Bounding H² instead of H: six Majorana fermions with five couplings

The γᵢ are Hermitian, with γᵢγⱼ + γⱼγᵢ = 2δᵢⱼ, and act on 8 states, of both fermion parities. A string is a Hermitian product such as iγ₁γ₂, and squares to 1. Enclose the lowest eigenvalue E₀ of
  (a) H = 2iγ₁γ₂ − γ₁γ₂γ₄γ₆ + 2γ₁γ₃γ₅γ₆ + γ₁γ₄γ₅γ₆ − 2γ₂γ₃γ₄γ₅
  (b) H = −iγ₁γ₂ + 2γ₁γ₂γ₄γ₆ − 2γ₁γ₃γ₅γ₆ − 2γ₁γ₄γ₅γ₆ − 3γ₂γ₃γ₄γ₅
  (c) H = iγ₁γ₂ + γ₁γ₂γ₄γ₆ + γ₁γ₃γ₅γ₆ + γ₁γ₄γ₅γ₆ + γ₂γ₃γ₄γ₅

Bounds are rounded outwards (lower ones down, upper ones up). Percentages come from the rounded numbers as printed.

(a) A sum Σ aP of mutually anticommuting strings squares to Σ a², so it is at least −√(Σ a²). Splitting the terms into such groups,
  2iγ₁γ₂ + 2γ₁γ₃γ₅γ₆ + γ₁γ₄γ₅γ₆ ≥ −√(4 + 4 + 1) = −3
  −2γ₂γ₃γ₄γ₅ − γ₁γ₂γ₄γ₆ ≥ −3 (term by term)
and E₀ ≥ −6.

In H², only commuting pairs leave cross terms:
  2(2iγ₁γ₂)(−γ₁γ₂γ₄γ₆) = 4iγ₄γ₆
  2(−γ₁γ₂γ₄γ₆)(2γ₁γ₃γ₅γ₆) = −4γ₂γ₃γ₄γ₅
  2(−γ₁γ₂γ₄γ₆)(−2γ₂γ₃γ₄γ₅) = 4γ₁γ₃γ₅γ₆
  2(2γ₁γ₃γ₅γ₆)(−2γ₂γ₃γ₄γ₅) = −8γ₁γ₂γ₄γ₆
  2(γ₁γ₄γ₅γ₆)(−2γ₂γ₃γ₄γ₅) = 4γ₁γ₂γ₃γ₆
So H² = 14 + 4iγ₄γ₆ − 4γ₂γ₃γ₄γ₅ + 4γ₁γ₃γ₅γ₆ − 8γ₁γ₂γ₄γ₆ + 4γ₁γ₂γ₃γ₆. Shifting H cancels γ₁γ₂γ₄γ₆: (H − 4)² = 30 + 4iγ₄γ₆ − 16iγ₁γ₂ + 12γ₂γ₃γ₄γ₅ − 12γ₁γ₃γ₅γ₆ + 4γ₁γ₂γ₃γ₆ − 8γ₁γ₄γ₅γ₆.

Grouping again,
  −16iγ₁γ₂ − 12γ₁γ₃γ₅γ₆ − 8γ₁γ₄γ₅γ₆ ≤ √(256 + 144 + 64) = 4√29
  12γ₂γ₃γ₄γ₅ + 4iγ₄γ₆ ≤ √(144 + 16) = 4√10
  4γ₁γ₂γ₃γ₆ ≤ 4
Thus (H − 4)² ≤ 34 + 4√10 + 4√29 and E₀ ≥ −4.2578.

For an upper bound, start from the uniform mixture with γ₂γ₃γ₄γ₅ = 1, γ₁γ₃γ₅γ₆ = −1. With c = cos θ and s = sin θ, U = exp(iθG/2) has U†PU = cP + i·sPG if P anticommutes with G. Apply U in turn for
  G = γ₂γ₃γ₅γ₆, c₁ = 15/17, s₁ = −8/17
  G = iγ₃γ₄, c₂ = 3/5, s₂ = 4/5
Only products of the fixed strings have nonzero means in the starting state, so ⟨iγ₁γ₂⟩ = s₁ = −8/17, ⟨γ₁γ₂γ₄γ₆⟩ = −c₂ = −3/5, ⟨γ₁γ₃γ₅γ₆⟩ = −c₁c₂ = −9/17, ⟨γ₁γ₄γ₅γ₆⟩ = −c₁s₂ = −12/17, ⟨γ₂γ₃γ₄γ₅⟩ = c₁ = 15/17. This gives ⟨H⟩ = 2·(−8/17) + 3/5 + 2·(−9/17) − 12/17 − 2·(15/17) = −329/85 ≤ −3.8705.

Hence −4.2578 ≤ E₀ ≤ −3.8705, a gap of 10% of the trial energy's depth below the spectrum's mean (at 0). Numerically (uncertified) E₀ ≈ −3.9328, so the lower bound has 84% of the slack.

(b) Grouping the terms,
  −iγ₁γ₂ − 3γ₂γ₃γ₄γ₅ ≥ −√(1 + 9) = −√10
  −2γ₁γ₃γ₅γ₆ − 2γ₁γ₄γ₅γ₆ ≥ −√(4 + 4) = −2√2
  2γ₁γ₂γ₄γ₆ ≥ −2
and E₀ ≥ −2 − 2√2 − √10 ≥ −7.9908.

The cross terms are
  2(−iγ₁γ₂)(2γ₁γ₂γ₄γ₆) = 4iγ₄γ₆
  2(2γ₁γ₂γ₄γ₆)(−2γ₁γ₃γ₅γ₆) = −8γ₂γ₃γ₄γ₅
  2(2γ₁γ₂γ₄γ₆)(−3γ₂γ₃γ₄γ₅) = −12γ₁γ₃γ₅γ₆
  2(−2γ₁γ₃γ₅γ₆)(−3γ₂γ₃γ₄γ₅) = 12γ₁γ₂γ₄γ₆
  2(−2γ₁γ₄γ₅γ₆)(−3γ₂γ₃γ₄γ₅) = −12γ₁γ₂γ₃γ₆
So H² = 22 + 4iγ₄γ₆ − 8γ₂γ₃γ₄γ₅ − 12γ₁γ₃γ₅γ₆ + 12γ₁γ₂γ₄γ₆ − 12γ₁γ₂γ₃γ₆. Shifting H cancels γ₁γ₃γ₅γ₆ and γ₁γ₂γ₄γ₆: (H − 3)² = 31 + 4iγ₄γ₆ + 6iγ₁γ₂ + 10γ₂γ₃γ₄γ₅ − 12γ₁γ₂γ₃γ₆ + 12γ₁γ₄γ₅γ₆.

Grouping again,
  6iγ₁γ₂ + 12γ₁γ₄γ₅γ₆ ≤ √(36 + 144) = 6√5
  −12γ₁γ₂γ₃γ₆ + 4iγ₄γ₆ ≤ √(144 + 16) = 4√10
  10γ₂γ₃γ₄γ₅ ≤ 10
Thus (H − 3)² ≤ 41 + 6√5 + 4√10 and E₀ ≥ −5.1894.

For an upper bound, start from the uniform mixture with γ₂γ₃γ₄γ₅ = 1, γ₁γ₂γ₄γ₆ = −1. Apply U in turn for
  G = iγ₂γ₅, c₁ = 3/5, s₁ = 4/5
  G = γ₁γ₃γ₄γ₅, c₂ = 24/25, s₂ = 7/25
Then ⟨iγ₁γ₂⟩ = s₂ = 7/25, ⟨γ₁γ₂γ₄γ₆⟩ = −c₁ = −3/5, ⟨γ₁γ₃γ₅γ₆⟩ = −c₁c₂ = −72/125, ⟨γ₁γ₄γ₅γ₆⟩ = s₁c₂ = 96/125, ⟨γ₂γ₃γ₄γ₅⟩ = c₂ = 24/25. This gives ⟨H⟩ = −7/25 + 2·(−3/5) − 2·(−72/125) − 2·(96/125) − 3·(24/25) = −4.744.

Hence −5.1894 ≤ E₀ ≤ −4.744, a gap of 9.4% of the trial energy's depth below the spectrum's mean (at 0). Numerically E₀ ≈ −5.1348, so the upper bound has 88% of the slack.

(c) Grouping the terms,
  iγ₁γ₂ + γ₁γ₃γ₅γ₆ + γ₁γ₄γ₅γ₆ ≥ −√(1 + 1 + 1) = −√3
  γ₂γ₃γ₄γ₅ + γ₁γ₂γ₄γ₆ ≥ −2 (term by term)
and E₀ ≥ −2 − √3 ≥ −3.7321.

The cross terms are
  2(iγ₁γ₂)(γ₁γ₂γ₄γ₆) = −2iγ₄γ₆
  2(γ₁γ₂γ₄γ₆)(γ₁γ₃γ₅γ₆) = 2γ₂γ₃γ₄γ₅
  2(γ₁γ₂γ₄γ₆)(γ₂γ₃γ₄γ₅) = 2γ₁γ₃γ₅γ₆
  2(γ₁γ₃γ₅γ₆)(γ₂γ₃γ₄γ₅) = 2γ₁γ₂γ₄γ₆
  2(γ₁γ₄γ₅γ₆)(γ₂γ₃γ₄γ₅) = −2γ₁γ₂γ₃γ₆
So H² = 5 − 2iγ₄γ₆ + 2γ₂γ₃γ₄γ₅ + 2γ₁γ₃γ₅γ₆ + 2γ₁γ₂γ₄γ₆ − 2γ₁γ₂γ₃γ₆. Shifting H cancels γ₂γ₃γ₄γ₅, γ₁γ₃γ₅γ₆ and γ₁γ₂γ₄γ₆: (H − 1)² = 6 − 2iγ₄γ₆ − 2iγ₁γ₂ − 2γ₁γ₂γ₃γ₆ − 2γ₁γ₄γ₅γ₆.

Grouping again,
  −2iγ₁γ₂ − 2γ₁γ₄γ₅γ₆ ≤ √(4 + 4) = 2√2
  −2γ₁γ₂γ₃γ₆ − 2iγ₄γ₆ ≤ √(4 + 4) = 2√2
Thus (H − 1)² ≤ 6 + 4√2 and E₀ ≥ −2.4143.

For an upper bound, start from the uniform mixture with iγ₁γ₂ = iγ₄γ₆ = −1. Apply U for
  G = iγ₂γ₅, c₁ = 15/17, s₁ = −8/17
Then ⟨iγ₁γ₂⟩ = ⟨γ₁γ₂γ₄γ₆⟩ = −c₁ = −15/17, ⟨γ₁γ₃γ₅γ₆⟩ = ⟨γ₂γ₃γ₄γ₅⟩ = 0, ⟨γ₁γ₄γ₅γ₆⟩ = s₁ = −8/17. This gives ⟨H⟩ = −15/17 − 15/17 − 8/17 = −38/17 ≤ −2.2352.

Hence −2.4143 ≤ E₀ ≤ −2.2352, a gap of 8.0% of the trial energy's depth below the spectrum's mean (at 0). Numerically E₀ ≈ −2.4142, so the upper bound has over 99% of the slack.